The order of the low levels of BeH₃⁵⁺ (line, R = 2.5 bohr)

Two electrons move in the continuum around fixed nuclei: Be, H(1), H(2) and H(3) lie on a line in that order, with spacing R, where R = 2.5. In atomic units Ĥ = h₁ + h₂ + 1/r₁₂, with h = −∇²/2 − 4/r_Be − 1/r_H(1) − 1/r_H(2) − 1/r_H(3). Energies omit the nuclear repulsion, 2·1/2.5 + 4/2.5 + 1/5 + 4/5 + 4/7.5 ≈ 3.933. The point group is C∞v, of whose rotations about the z axis only multiples of 45° are used to sort the states. Levels are numbered 1¹Σ⁺, 2¹Σ⁺, … in each sector. How much of their order can be proved?

Bounds are rounded outwards (lower ones down, upper ones up). Gaps come from the printed numbers.

The states of h below −1.02 are counted by the eigenvalues above 1 of its Birman–Schwinger kernel. Expanding that in 2600 Sturmians, with a bound on the rest, shows that eigenvalue number 30 is at most 0.99, so there are only 29: 11×σ + 6×π + 2×δ + φ. Gaussian orbitals |i⟩ approximate those, and 7×σ + 3×π + δ more allow for correlation. Bounds on their residuals prove h ≥ Σ eᵢ|i⟩⟨i| − 1.02(1 − P), where P projects on all 44. These are the main ones used below, with their radius about the centre of charge, their mean inverse distance from each kind of centre (which shows where they sit) and their e:

orbital | √⟨r²⟩ | ⟨1/r_Be⟩ | ⟨1/r_H(1)⟩ | ⟨1/r_H(2)⟩ | ⟨1/r_H(3)⟩ | e
1σ | 2.18 | 4.00 | 0.40 | 0.20 | 0.13 | −8.739
2σ | 1.61 | 0.85 | 0.75 | 0.27 | 0.16 | −3.009
1π | 2.44 | 1.00 | 0.39 | 0.20 | 0.13 | −2.718
3σ | 3.10 | 1.02 | 0.31 | 0.18 | 0.12 | −2.602
4σ | 1.9 | 0.53 | 0.95 | 0.50 | 0.22 | −2.335
5σ | 3.2 | 0.29 | 0.53 | 0.95 | 0.42 | −1.986

Without repulsion a configuration has its bare energy, the sum of its e. A state with an electron outside P is only known to lie above −8.739 − 1.02 = −9.759, a ceiling on every bound from these orbitals. Bazley's projection restores part of the repulsion: by Cauchy–Schwarz, 1/r₁₂ is at least the operator that is (Q r₁₂ Q)⁻¹ on a set Q of configurations and 0 elsewhere, so that replacement lowers every level. Here Q holds all 1936 products, and the true Ĥ in the same space gives upper bounds (160 s). Each gap is relative to the level's distance below the one-electron ion at −8.734.

level | leading configuration (uncertified) | its bare energy | lower | upper | gap
1¹Σ⁺ | (1σ)² 98% | −8.739 − 8.739 = −17.478 | −15.282 | −15.115 | 2.6%
1³Σ⁺ | 1σ 2σ 87% | −8.739 − 3.009 = −11.748 | −11.114 | −11.104 | 0.42%
2¹Σ⁺ | 1σ 2σ 80% | −8.739 − 3.009 = −11.748 | −11.081 | −11.064 | 0.73%
2³Σ⁺ | 1σ 4σ 59% | −8.739 − 2.335 = −11.074 | −10.670 | −10.660 | 0.52%
3¹Σ⁺ | 1σ 4σ 46% | −8.739 − 2.335 = −11.074 | −10.643 | −10.628 | 0.79%
1³Π | 1σ 1π 93% | −8.739 − 2.718 = −11.457 | −10.635 | −10.621 | 0.74%
1¹Π | 1σ 1π 88% | −8.739 − 2.718 = −11.457 | −10.579 | −10.556 | 1.3%
3³Σ⁺ | 1σ 3σ 82% | −8.739 − 2.602 = −11.341 | −10.570 | −10.557 | 0.71%
4¹Σ⁺ | 1σ 3σ 84% | −8.739 − 2.602 = −11.341 | −10.493 | −10.463 | 1.7%
4³Σ⁺ | 1σ 5σ 53% | −8.739 − 1.986 = −10.725 | −10.382 | −10.367 | 0.92%
5¹Σ⁺ | 1σ 5σ 40% | −8.739 − 1.986 = −10.725 | −10.348 | −10.326 | 1.4%

The same calculation puts every other level at −10.119 or above, so exactly 5·1 + 1·2 + 4·3 + 1·6 = 25 states lie lower, counting each level's spin and spatial degeneracy. The proved order is 1¹Σ⁺ < 1³Σ⁺ < 2¹Σ⁺ < 2³Σ⁺ < {3¹Σ⁺, 1³Π} < {1¹Π, 3³Σ⁺} < 4¹Σ⁺ < 4³Σ⁺ < 5¹Σ⁺, with overlapping enclosures in braces. Repulsion puts 2³Σ⁺ below 1¹Π, although 1σ 4σ starts 0.383 above 1σ 1π.

Separate Temple–Lehmann bounds with correlated Gaussians narrow 1¹Σ⁺ to [−15.12354557, −15.12354084], 1³Σ⁺ to [−11.105467, −11.104995] and 1³Π to [−10.623818, −10.623241]. That sharpens the order to 1¹Σ⁺ < 1³Σ⁺ < 2¹Σ⁺ < 2³Σ⁺ < 3¹Σ⁺ < 1³Π < {1¹Π, 3³Σ⁺} < 4¹Σ⁺ < 4³Σ⁺ < 5¹Σ⁺.

Where one configuration makes up at least half of both a triplet and a singlet of the same symmetry, the best of these enclosures test Hund's rule. The means are those of the pure configuration in each spin:

configuration | levels | ⟨r₁₂⟩ | ⟨1/r₁₂⟩ | singlet − triplet | lower level
1σ 2σ | 1³Σ⁺, 2¹Σ⁺ | 1.67, 1.64 | 0.736, 0.847 | [0.023995, 0.041467] | triplet
1σ 1π | 1³Π, 1¹Π | 1.34, 1.27 | 0.906, 1.04 | [0.044241, 0.067818] | triplet
1σ 3σ | 3³Σ⁺, 4¹Σ⁺ | 1.44, 1.40 | 0.831, 0.997 | [0.064, 0.107] | triplet